Slowest relaxation of a stirred mixture of 4 species

N particles react by
2A ⇌ B + D, k = 3 forward, 4 back
A + B ⇌ A + D, k = 1 forward, 3 back
A + D ⇌ B + C, k = 9 forward, 2 back
2B ⇌ B + D, k = 2 forward, 6 back
2B ⇌ C + D, k = 1 forward, 3 back
B + C ⇌ 2D, k = 2 forward, 18 back
B + D ⇌ 2C, k = 6 forward, 2 back
at rates k·nn′/N, or k·n(n − 1)/N for like reactants. Bound the master equation's least nonzero decay rate Δ, over all compositions, as N → ∞.

All bounds are rounded outwards (lower ones down, upper ones up). The percentage width comes from the printed bounds.

Write dp/dt = −Hp/N. Detailed balance holds at A:B:C:D = 2:3:3:1, so H is similar to a sum of positive terms hᵢⱼ, one for each pair of particles. Two particles: H = [[6,0,−4,0,0], [0,6,−6,0,−3], [−6,−4,16,−4,0], [0,0,−6,4,0], [0,−2,0,0,3]] on AA,BB,BD,CC,CD; H = [[1,−3,0,0], [−1,12,−2,0], [0,−9,4,−36], [0,0,−2,36]] on AB,AD,BC,DD; and H = 0 on any other pair. So a pair term has norm at most 38.152.

Upper bounds. The fractions obey a′ = −6a² − 9ad + 2bc + 8bd, b′ = 3a² − ab + 12ad − 4b² − 4bc − 4bd + 2c² + 6cd + 18d², c′ = 9ad + b² − 4bc + 12bd − 4c² − 3cd + 18d², d′ = 3a² + ab − 12ad + 3b² + 6bc − 16bd + 2c² − 3cd − 36d². Near an equilibrium, linear observables are eigenfunctions up to an error of order 1/√N, so each nonzero eigenvalue x of the linearized dynamics is at least Δ. Its matrix is minus the Jacobian. For example, by composition A:B:C:D,
2:3:3:1 has [[33,−14,−6,−6], [−21,42,−6,−66], [−9,−6,39,−81], [−3,−22,−27,153]]/9, x(9x³ − 267x² + 1968x − 4180) = 0, so Δ ≤ 4.0153.

Lower bounds. H² sums products of pair terms that coincide (≥ 0), share one particle (T) or are disjoint (R ≥ 0). If T + tR ≥ κH for n particles and some fixed t, averaging over the n-subsets of N particles gives T + tR(n − 3)/(N − 3) ≥ κH(N − 2)/(n − 2). For large N the left side is at most H², so Δ ≥ κ/(n − 2).

Lower bounds on Δ as n grows. Knabe's version uses only the n-particle gap ε and the pair term's norm, and the other columns are κ/(n − 2):
n | largest matrix | gap ε of H ≥ | Knabe (ε − 38.152)/(n − 2) | t = 0 | t = 1 | t = 100 | seconds
3 | 20 | 1.892 | none | fails (≈ −13) | fails (≈ −13) | fails (≈ −13) | 0.02
4 | 35 | 5.575 | none | fails (≈ −7.1) | fails (≈ −5.5) | 2.54 | 0.03
5 | 56 | 10.8 | none | fails (≈ −4.5) | fails (≈ −2.2) | 3.977 | 0.03
7 | 120 | 22.99 | none | fails (≈ −2.1) | 1.50 | 3.999 | 0.06
10 | 286 | 35.18 | none | fails (≈ −0.43) | 3.50 | 4.0065 | 0.3

So 4.0065 ≤ Δ ≤ 4.0153, a width of 0.22% of the upper bound. A worst state (uncertified) at n = 10, t = 100 has mean composition 25:30:35:10%, against 22:33:33:11% (100% in all before rounding) for the best equilibrium above.